Raising a lower bound with batches of operators: 5 electrons in 7 orbitals of CH₃O···H···BeH with H1 0.97 Å from O and 2.57 Å from Be

The reacting complex CH₃O···H···BeH, with H1 0.97 Å from O and 2.57 Å from Be, in a straight line. Its heavy atoms lie in the xy plane. Bond lengths in Å: Be–H8 1.28. We keep 5 electrons in 7 localized ROHF/6-31G orbitals of the doublet, and freeze the other 18. Filled in the mean field: 1 = σ(H1–O), 2 = σ(Be–H8). Half filled: 3 = sp(Be). Empty: 4 = pz(Be), 5 = p(Be), 6 = σ*(Be–H8), 7 = σ*(H1–O).

Let a_p and b_p remove an up and a down electron from orbital p, and E_pq = a_p†a_q + b_p†b_q. Then H = Σ h_pq E_pq + ½ Σ (pq|rs) (E_pq E_rs − δ_qr E_ps) is defined by these rounded integrals, with h_pq = h_qp and (pq|rs) = (qp|rs) = (rs|pq). Any others are set to zero. That can drop small repulsion integrals, apart from their mean field, which we add to h. With that and the rounding, this H is only a model of the active space. Energies are in millihartree.
h11 = −2270, h22 = −1585, h33 = −1331, h44 = −1175, h55 = −1175, h66 = −877, h77 = −1154, h12 = −1, h13 = 21, h16 = −13, h17 = 19, h23 = 15, h26 = 48, h27 = −1, h36 = −12, h37 = −59, h56 = 2, h57 = 2, h67 = 67
(11|11) = 831, (11|22) = 132, (11|33) = 237, (11|44) = 168, (11|55) = 168, (11|66) = 148, (11|77) = 712, (22|22) = 558, (22|33) = 276, (22|44) = 331, (22|55) = 331, (22|66) = 512, (22|77) = 148, (33|33) = 413, (33|44) = 334, (33|55) = 334, (33|66) = 297, (33|77) = 267, (44|44) = 365, (44|55) = 326, (44|66) = 327, (44|77) = 190, (55|55) = 365, (55|66) = 327, (55|77) = 190, (66|66) = 507, (66|77) = 166, (77|77) = 683
(13|13) = 9, (17|17) = 184, (23|23) = 18, (24|24) = 34, (25|25) = 34, (26|26) = 118, (34|34) = 45, (35|35) = 45, (36|36) = 30, (37|37) = 21, (45|45) = 20, (46|46) = 27, (56|56) = 27
(11|13) = −51, (11|16) = 17, (11|17) = −78, (11|23) = 11, (11|26) = 9, (11|36) = −30, (11|37) = 74, (11|67) = 5, (22|13) = 7, (22|17) = 12, (22|23) = −55, (22|26) = −96, (22|27) = 6, (22|36) = 54, (22|37) = −30, (22|67) = 5, (33|13) = 15, (33|16) = −4, (33|17) = 31, (33|23) = 19, (33|26) = 22, (33|27) = −5, (33|36) = −42, (33|37) = −32, (33|67) = 6, (44|13) = 11, (44|17) = 19, (44|23) = 10, (44|26) = 30, (44|37) = −35, (55|13) = 11, (55|17) = 19, (55|23) = 10, (55|26) = 30, (55|37) = −35, (66|13) = 9, (66|17) = 16, (66|23) = −45, (66|26) = −105, (66|36) = 45, (66|37) = −30, (66|67) = 6, (77|13) = −29, (77|16) = 13, (77|17) = −5, (77|23) = 12, (77|26) = 12, (77|36) = −35, (77|37) = 64, (77|67) = 5
(13|17) = 30, (13|37) = −7, (17|36) = −7, (17|37) = −12, (17|67) = 4, (23|26) = 36, (23|36) = −14, (24|34) = 24, (24|46) = 27, (24|47) = −5, (25|35) = 24, (25|56) = 27, (25|57) = −5, (26|36) = −30, (26|37) = −5, (34|46) = 18, (34|47) = −10, (35|56) = 17, (35|57) = −10, (46|47) = −4, (56|57) = −4

E₀ is the lowest energy of this finite-basis H for 5 electrons with total spin 1/2. ⟨H⟩ is linear in the moments γ_pq = ⟨E_pq⟩ and Γ(pq|rs) = ⟨E_pq E_rs⟩ − δ_qr γ_ps, the spin-free one- and two-electron reduced density matrices (RDMs). As H is real, we can take the state to be real, with γ_pq = γ_qp and Γ(pq|rs) = Γ(rs|pq) = Γ(qp|sr). Minimizing ⟨H⟩ over all values of the moments that meet a chosen set of necessary conditions is a semidefinite program, and gives a lower bound (the variational 2-RDM method, or bootstrap).

Our operators are the excitations E_pq, the triplet excitations M_pq = √6 b_p†a_q, the singlet pairs S_pq = b_q a_p + b_p a_q, the triplet pairs T_pq = √6 a_q a_p, the hole pairs S† and T†, and c_p = √2 a_p and c†. The square roots only clear fractions. Averaging a state over all directions of its spin leaves γ and Γ unchanged, so we always do so, for trial states too. Then γ and Γ determine the averages of our operators' products.

The N-representability conditions that we impose are:
- Sum rules, two for the number of electrons and one for the total spin: Σ γ_pp = 5, Σ_r Γ(pq|rr) = 4γ_pq and Σ Γ(pq|qp) = −4.
- Box bounds: 0 ≤ γ_pp ≤ 2, 0 ≤ Γ(pp|qq) ≤ 4, and any other γ is within ±1 and Γ within ±2.
- ⟨A†A⟩ ≥ 0 for each single operator A above.
- The square O†O has ⟨O†O⟩ ≥ 0 for every real combination O of the operators in a chosen basis, so that their moment matrix ⟨A†B⟩ is positive semidefinite. It has a block for each type of operator, and the constant 1 counts as type E. Complete blocks give the P (S, T), Q (S†, T†) and G (E, M) conditions.

This H is small enough to diagonalize, so we do that first. To make a trial state, we take the main kets of the exact lowest state, and optimize and round their amplitudes. This trial state, which we don't normalize, gives an upper bound. In its kets, pq creates the singlet pair a_p†b_q† + a_q†b_p†, pp creates a_p†b_p†, and a lone p creates a_p†.
ψ = 200|11 22 3⟩ − 17|22 77 3⟩ − 16|11 66 3⟩ + 13|11 44 2⟩ + 13|11 55 2⟩ − 8|11 33 2⟩ + 8|11 33 6⟩ − 8|11 44 3⟩ − 8|11 55 3⟩ − 6|11 36 2⟩ − 5|11 66 2⟩ + 4|22 33 7⟩ − 3|11 44 6⟩ − 3|11 55 6⟩ + 2|11 22 6⟩ − 2|11 26 3⟩ − 2|22 37 1⟩ + |11 67 3⟩ + |22 67 3⟩ − |22 77 1⟩ − |44 77 2⟩ − |55 77 2⟩ + |66 77 3⟩
Its energy is U ≈ −6159.356, and its correlation energy, counted from its first ket, is 34. The orbitals hold 1.98, 1.97, 0.99, 0.01, 0.01, 0.02 and 0.01 electrons, each rounded separately. By the gap we mean U minus the lower bound, and by a gain or loss a rise or fall of the lower bound. We also solve with complete blocks beforehand, and use that bound and E₀ to judge our progress and decide when to stop.

We start from the 138 operators that come nearest to annihilating ψ, and add 6 by a quick search that, after each solve, takes the candidate with the highest estimated gain per operator. That gives this basis:
Block E: all but the constant, E11, E22, E31, E32, E33, E41, E42, E43, E51, E52, E53, E61, E62, E63 and E72
Block M: all but M31, M32, M33, M41, M42, M43, M51, M52, M53, M61, M62, M63, M71, M72 and M73
Block S: all but S12 and S13
Block S†: all but S34†, S35†, S36†, S37†, S44†, S45†, S46†, S47†, S55†, S56†, S57†, S66† and S67†
Block T: all but T12, T13 and T23
Block T†: T12†, T13†, T14†, T15†, T16†, T17†, T23†, T24†, T25†, T26†, T27†
Block c: c4, c5, c6, c7
Block c†: c1†, c2†
The bound is then −6188.97.

For a large molecule, one solve for each operator is too slow, so here we add batches of up to 7. A candidate is an operator or small group that would give its block a negative eigenvalue at the minimizer, and its square is that of the lowest eigenvector. In each round we shortlist up to 80 candidates, by cheap estimates that use ψ. Choices are made before rounding, and ties or very near ties are broken arbitrarily. Gains, losses and computed bounds follow from the rounded gaps, so a very small gain or loss shows as zero. Moments, matrix entries, weights and other diagnostics are each rounded from unrounded values, so they can disagree in the last digits, or show as zero when small. Numbers are computed in floating point unless they are called proved. Proved bounds are rounded outwards, and the windows between them come from the printed numbers, as do percentages. By the minimizer we mean the optimal moments, taken near their analytic centre if they aren't unique.

If a square averages to −v at the minimizer, forcing it up to zero should raise the bound by about kv²/2, where k is its stiffness. A new operator often gains more than that, since it allows other squares too. One extra solve gives the stiffness of every square: 1/k = gᵀ(∇²Φ)⁻¹g, where g is the gradient of that average with respect to the independent moments, and Φ = −μ Σ log det is the interior-point solver's barrier, summed over the blocks and scalar inequalities, at the central path's point with μ = gap/200.

Candidates can overlap, if they push the minimizer the same way. With C_ij = g_iᵀ(∇²Φ)⁻¹g_j, the overlap of two is C_ij/√(C_ii C_jj), and a batch's joint estimate is the maximum of w·v − wᵀCw/2 over weights w ≥ 0. We fill batches in several ways: by violation per operator, by estimate per operator, by whatever adds most to the joint estimate per operator, and by estimate within each of the two most promising blocks, if that gives a full batch that is new. To offset the factors √6, we divide the violations in blocks M, T and T† by 3 before comparing them. We then solve again for each batch and keep the best. The gains of single candidates and pairs are shown only for comparison, and the pairs are mostly those with the lowest and highest overlaps.

The dual solution is a certificate: it writes ⟨H⟩ as the bound plus nonnegative terms, such as weighted squares. A term's slack is its value in ψ, so the slacks add up to the gap and show where the bound, or ψ, falls short. In a tight certificate, an operator's square can therefore have a large weight only if the operator nearly annihilates ψ. A certificate's split into squares isn't unique, so squares that we quote in different places can come from different splits.

Round 1. The gap is 29.61.
The off-diagonal moments that lower the minimizer's energy most, relative to ψ, are Γ(26|26) = −0.29 (−0.16 in ψ; coefficient 118 in ⟨H⟩, counting every term with this moment), Γ(23|36) = 0.43 (0.04 in ψ; coefficient −28 in ⟨H⟩) and Γ(22|23) = 0.13 (0.04 in ψ; coefficient −110 in ⟨H⟩).
The candidates in any of the batches:
add | lowest eigenvector of the enlarged matrix | eigenvalue −v | eigenvector's square in ψ | k | kv²/2 | gain
1 | 0.6 E23 − 0.5 E26 − 0.5 E13 − 0.2 + … | −0.039 | 0.062 | 150 | 0.11 | 0.96
E11 | 0.6 E23 − 0.5 E26 − 0.5 E13 − 0.1 E11 + … | −0.040 | 0.067 | 120 | 0.10 | 0.90
E22 | 0.7 E23 − 0.5 E26 − 0.4 E13 − 0.1 E22 + … | −0.037 | 0.058 | 170 | 0.12 | 1.03
E32 | 0.8 E36 + 0.4 E12 − 0.3 E32 − 0.1 E71 + … | −0.089 | 0.12 | 42 | 0.17 | 1.98
E33 | 0.6 E26 + 0.5 E13 − 0.4 E23 + 0.2 E33 + … | −0.057 | 0.084 | 100 | 0.16 | 1.18
E62 | 0.8 E26 − 0.4 E37 − 0.3 E17 + 0.2 E62 + … | −0.055 | 0.068 | 60 | 0.09 | 0.77
E63 | 0.7 E23 + 0.5 E17 − 0.4 E63 − 0.3 E27 + … | −0.26 | 0.16 | 86 | 2.9 | 5.97
M51 | 0.6 M12 − 0.5 M55 − 0.5 M44 − 0.001 M51 + … | −0.000010 | 0.016 | 590 | <0.01 | 0.00
M63 | 0.6 M66 − 0.4 M27 + 0.4 M26 − 0.2 M63 + … | −0.056 | 0.084 | 100 | 0.16 | 1.63
M73 | 0.9 M16 + 0.2 M73 + 0.2 M13 − 0.2 M76 + … | −0.16 | 0.17 | 70 | 0.90 | 1.26
S13 | 0.8 S67 − 0.5 S33 − 0.4 S13 + 0.2 S37 + … | −0.16 | 0.13 | 6.1 | 0.08 | 1.12
S36† | 0.8 S23† + 0.3 S16† − 0.3 S36† − 0.2 S22† + … | −0.079 | 0.081 | 6.1 | 0.02 | 1.96
S37† | 0.8 S11† − 0.4 S17† − 0.2 S13† + 0.2 S37† + … | −0.057 | 0.038 | 11 | 0.02 | 1.28
S44†, S55†, S66† | 0.9 S22† + 0.3 S23† − 0.2 S26† + 0.2 S33† + … | −0.15 | 0.050 | 29 | 0.33 | 8.49
S66† | 0.9 S22† − 0.4 S26† + 0.2 S66† + 0.2 S33† + … | −0.090 | 0.046 | 38 | 0.15 | 5.70
T13 | 0.9 T67 − 0.5 T37 + 0.1 T13 − 0.1 T27 + … | −0.039 | 0.063 | 310 | 0.24 | 0.49
T23 | 0.8 T36 + 0.5 T67 + 0.2 T26 − 0.2 T23 + … | −0.16 | 0.16 | 140 | 1.8 | 3.14
T36† | T13† − 0.2 T16† + 0.08 T17† + 0.03 T36† + … | −0.00047 | 0.024 | 26 | <0.01 | 0.00
Some pairs of them:
one | other | overlap | gain from both
1 | E11 | 1.00 | 2.35
1 | E22 | 0.99 | 11.90
M63 | T36† | −0.64 | 1.68
S36† | S37† | 0.07 | 3.41
The batches:
filled by | candidates | sum of estimates | joint estimate | gain
most violated | E63; S13; S66†; E32; S36†; S37†; E33 | 3.50 | 3.2 | 13.60
highest estimates | E63; T23; M73; T13; E32; E33; M63 | 6.33 | 3.5 | 7.80
best joint estimate | E63; T36†; S44†, S55†, S66†; 1; M51 | 3.34 | 4.3 | 11.41
block E only | E63; E32; E33; E22; 1; E11; E62 | 3.65 | 3.2 | 19.95
We keep the constant, E11, E22, E32, E33, E62 and E63. The sum E11 + E77 counts the electrons in σ(H1–O) and σ*(H1–O) together, and that number fluctuates much less than its parts: its variance is 0.00051 in ψ, against 0.030 for E11 alone. The new certificate has E11 in the square of E11 + 0.93 E77 − 0.14 E13 − 1.79 + …, with weight 252, and its cross terms with E11 supply −73 of the coefficient −102 of Γ(11|13) in ⟨H⟩.

Round 2. The gap is 9.66.
Slack in each block or other part of the certificate, leaving out any that rounds to zero: E 4.1, M 0.9, S 3.8, S† 0.4, T 0.4, T† 0.1.
The candidates in any of the batches:
add | eigenvector | −v | in ψ | k | kv²/2 | gain
E31 | 0.7 E37 − 0.6 E17 − 0.2 E21 − 0.1 E31 + … | −0.015 | 0.020 | 170 | 0.02 | 1.39
E42 | 0.9 E24 + 0.2 E34 + 0.2 E46 + 0.09 E42 + … | −0.014 | 0.0083 | 580 | 0.06 | 0.44
E43 | E24 − 0.2 E74 − 0.1 E47 + 0.09 E43 + … | −0.0054 | 0.0046 | 150 | <0.01 | 0.12
E52 | 0.9 E25 + 0.2 E35 + 0.2 E56 + 0.09 E52 + … | −0.014 | 0.0083 | 540 | 0.05 | 0.44
E53 | E25 − 0.2 E75 − 0.1 E57 + 0.09 E53 + … | −0.0053 | 0.0046 | 130 | <0.01 | 0.12
E61 | 0.6 E23 − 0.4 E16 + 0.3 E17 − 0.022 E61 + … | −0.00088 | 0.014 | 180 | <0.01 | 0.05
E72 | 0.4 E12 − 0.4 E26 − 0.4 E22 + 0.02 E72 + … | −0.00073 | 0.0091 | 180 | <0.01 | 0.05
M32 | 0.5 M36 + 0.5 M66 − 0.3 M44 + 0.04 M32 + … | −0.0035 | 0.0087 | 110 | <0.01 | 0.20
M63 | 0.8 M66 − 0.3 M23 + 0.2 M26 − 0.07 M63 + … | −0.011 | 0.019 | 2000 | 0.12 | 0.59
S12 | 0.7 S36 + 0.5 S26 − 0.3 S17 − 0.02 S12 + … | −0.00068 | 0.0073 | 330 | <0.01 | 0.01
S13 | 0.8 S37 + 0.3 S67 − 0.3 S66 − 0.2 S13 + … | −0.018 | 0.025 | 40 | 0.01 | 0.43
S36† | 0.8 S22† − 0.4 S23† − 0.3 S12† + 0.1 S36† + … | −0.014 | 0.028 | 470 | 0.05 | 0.12
S37† | 0.8 S11† − 0.4 S13† + 0.2 S27† + 0.2 S37† + … | −0.023 | 0.017 | 390 | 0.10 | 1.38
S44†, S55† | 0.9 S22† + 0.3 S23† + 0.2 S33† − 0.09 S26† + … | −0.052 | 0.041 | 150 | 0.20 | 0.78
S57† | 0.6 S12† − 0.6 S17† − 0.4 S22† + 0.002 S57† + … | −0.0000063 | 0.0086 | 1400 | <0.01 | 0.00
S66† | S22† − 0.2 S26† + 0.2 S33† + 0.09 S66† + … | −0.027 | 0.018 | 710 | 0.26 | 0.68
S67† | 0.6 S11† + 0.6 S22† − 0.4 S12† − 0.013 S67† + … | −0.00026 | 0.017 | 190 | <0.01 | 0.01
T23 | 0.7 T26 + 0.6 T36 + 0.4 T67 − 0.06 T23 + … | −0.0094 | 0.023 | 2200 | 0.10 | 0.11
Some pairs of them:
one | other | overlap | gain from both
E31 | M32 | 0.90 | 1.59
E72 | M32 | −0.96 | 0.29
E72 | S37† | 0.86 | 1.41
S13 | S36† | −0.01 | 0.55
The batches:
filled by | candidates | sum of estimates | joint estimate | gain
most violated | S66†; S44†, S55†; S37†; S13; E31; S36† | 0.64 | 0.72 | 4.47
highest estimates | S66†; M63; S37†; S44†, S55†; T23; E42 | 0.84 | 0.61 | 4.15
best joint estimate | S66†; M63; S37†; M32; E42; E52; S12 | 0.59 | 1.0 | 3.27
block S† only | S66†; S37†; S44†, S55†; S36†; S67†; S57† | 0.61 | 0.42 | 4.21
block E only | E42; E52; E31; E43; E53; E61; E72 | 0.13 | 0.21 | 3.09
We keep E31, S13, S36†, S37†, S44†, S55† and S66†.

Round 3. The gap is 5.19.
Terms with most slack, taking at most one from each block: the square of S26 + 0.41 S36 + 0.32 S33 − 0.26 S44 + … with weight 48 has 0.8; the square of E22 − 0.96 E26 − 0.86 E23 − 2.09 + … with weight 59 has 0.8; the square of M66 − 0.88 M44 − 0.88 M55 − 0.69 M11 + … with weight 22 has 0.42.
The candidates in any of the batches:
add | eigenvector | −v | in ψ | k | kv²/2 | gain
E42 | 0.6 E14 − 0.5 E34 − 0.5 E24 − 0.05 E42 + … | −0.0018 | 0.0044 | 1400 | <0.01 | 0.00
E43 | 0.9 E14 − 0.3 E24 − 0.2 E34 − 0.03 E43 + … | −0.00044 | 0.0013 | 3100 | <0.01 | 0.00
E51 | 0.6 E26 + 0.5 E25 − 0.5 E37 + 0.002 E51 + … | −0.0000076 | 0.0053 | 6300 | <0.01 | 0.00
E52 | 0.9 E25 + 0.3 E35 + 0.2 E56 + 0.07 E52 + … | −0.0080 | 0.0057 | 1500 | 0.05 | 0.01
E52, E53 | 0.9 E25 + 0.3 E35 − 0.1 E75 − 0.09 E17 + … | −0.013 | 0.0023 | 1300 | 0.11 | 0.04
E53 | E25 − 0.2 E75 + 0.1 E35 + 0.09 E53 + … | −0.0060 | 0.0051 | 1700 | 0.03 | 0.00
E61 | 0.8 E37 + 0.3 E17 + 0.2 E67 − 0.022 E61 + … | −0.00095 | 0.012 | 3300 | <0.01 | 0.04
E72 | 0.5 E26 − 0.4 E13 − 0.4 E77 − 0.019 E72 + … | −0.00065 | 0.0033 | 280 | <0.01 | 0.05
M31 | 0.9 M11 + 0.3 M77 − 0.1 M22 + 0.022 M31 + … | −0.0011 | 0.0029 | 28000 | 0.02 | 0.08
M32 | 0.6 M55 − 0.6 M22 − 0.3 M66 − 0.06 M32 + … | −0.0073 | 0.016 | 2300 | 0.06 | 0.23
M33 | 0.6 M55 − 0.5 M22 + 0.4 M36 − 0.05 M33 + … | −0.0036 | 0.017 | 3200 | 0.02 | 0.08
M61 | 0.6 M66 − 0.6 M11 + 0.3 M36 − 0.01 M61 + … | −0.00060 | 0.0031 | 15000 | <0.01 | 0.01
M62 | 0.9 M26 − 0.3 M23 − 0.2 M44 − 0.08 M62 + … | −0.015 | 0.0088 | 20 | <0.01 | 0.44
M63 | 0.9 M66 + 0.3 M36 − 0.2 M23 − 0.05 M63 + … | −0.0067 | 0.010 | 6000 | 0.13 | 0.28
M72 | 0.8 M77 + 0.3 M11 + 0.3 M66 + 0.017 M72 + … | −0.0013 | 0.0040 | 850 | <0.01 | 0.03
S67† | 0.6 S22† + 0.5 S13† + 0.4 S23† − 0.04 S67† + … | −0.0035 | 0.012 | 350 | <0.01 | 0.06
T23 | 0.9 T26 + 0.3 T67 + 0.3 T36 − 0.05 T23 + … | −0.0054 | 0.015 | 2900 | 0.04 | 0.12
Some pairs of them:
one | other | overlap | gain from both
E52 | E53 | 0.82 | 0.04
E61 | S67† | 0.50 | 0.09
E72 | M62 | 0.96 | 0.51
E72 | S67† | −0.92 | 0.10
The batches:
filled by | candidates | sum of estimates | joint estimate | gain
most violated | E52; E53; M62; S67†; M32; M63; E42 | 0.27 | 0.25 | 0.90
highest estimates | M63; M32; E52, E53; T23; M33; M31 | 0.38 | 0.27 | 0.63
best joint estimate | M63; M32; E52, E53; M31; M62; S67† | 0.32 | 0.33 | 0.96
block M only | M63; M32; M33; M31; M61; M62; M72 | 0.23 | 0.21 | 1.59
block E only | E52, E53; E42; E61; E43; E72; E51 | 0.11 | 0.11 | 0.57
We keep M31, M32, M33, M61, M62, M63 and M72.

With 21 operators added, the bound is −6162.96 and the gap is 3.60. We stop here, because little is left to gain in this way.

To judge what completing one block would gain, we can add up kv²/2 over the negative eigenvectors that it would have at the last minimizer:
block | lowest eigenvalue | Σ kv²/2 | gain
E | −0.0045 | 0.02 | 0.18
M | −0.014 | <0.01 | 0.46
S | −0.0015 | <0.01 | 0.01
S† | −0.0016 | 0.01 | 0.03
T | −0.0016 | <0.01 | 0.02
T† | 0.0005 | 0 | 0.00
Completing every block, which gives all of P, Q and G, would leave a gap of 2.980. Adding the T1 and T2 conditions as well, ⟨O†O + OO†⟩ ≥ 0 for every cubic O, would leave 0.561.

The sum-of-squares certificate for the conditions that we chose, rounded to rational numbers and verified in exact arithmetic, proves E₀ ≥ −6162.96. These are some of its main squares:
weight | operator | slack
571 | E17 + 0.1 E13 + 0.09 E71 + 0.22 + … | 0.25
350 | E11 + 0.98 E77 + 0.32 E37 − 1.79 + … | 0.20
140 | S11† − 0.22 S17† − 0.18 S13† + 0.09 S77† + … | 0.09
108 | E22 + 0.92 E66 − 0.67 E23 − 1.97 + … | 0.58
99 | M26 − 0.42 M66 − 0.29 M36 + 0.21 M22 + … | 0.13
93 | S77 + 0.16 S37 + 0.09 S11 + 0.05 S33 + … | 0.06
To see why E17 and E71 go together, note that E17|22 77 3⟩ = E71|11 22 3⟩. These kets have amplitudes −17 and 200 in ψ, so they cancel in E17 + 0.085 E71. Its square averages to 0.00069 in ψ, against 0.015 for E17 alone.
The sum E11 + E77 counts the electrons in σ(H1–O) and σ*(H1–O) together, and that number fluctuates much less than its parts: its variance is 0.00051 in ψ, against 0.029 for E77 alone.
Note that S11†|22 77 3⟩ = S77†|11 22 3⟩. These kets have amplitudes −17 and 200 in ψ, so they cancel in S11† + 0.085 S77†. Its square averages to 0.0020 in ψ, against 0.030 for S11† alone.

With the trial state, we have proved −6162.96 ≤ E₀ ≤ −6159.35, a window of 3.61, or 11% of ψ's correlation energy. Our earlier diagonalization gave E₀ ≈ −6159.80, so the lower bound is off by 3.16 and the upper by 0.45.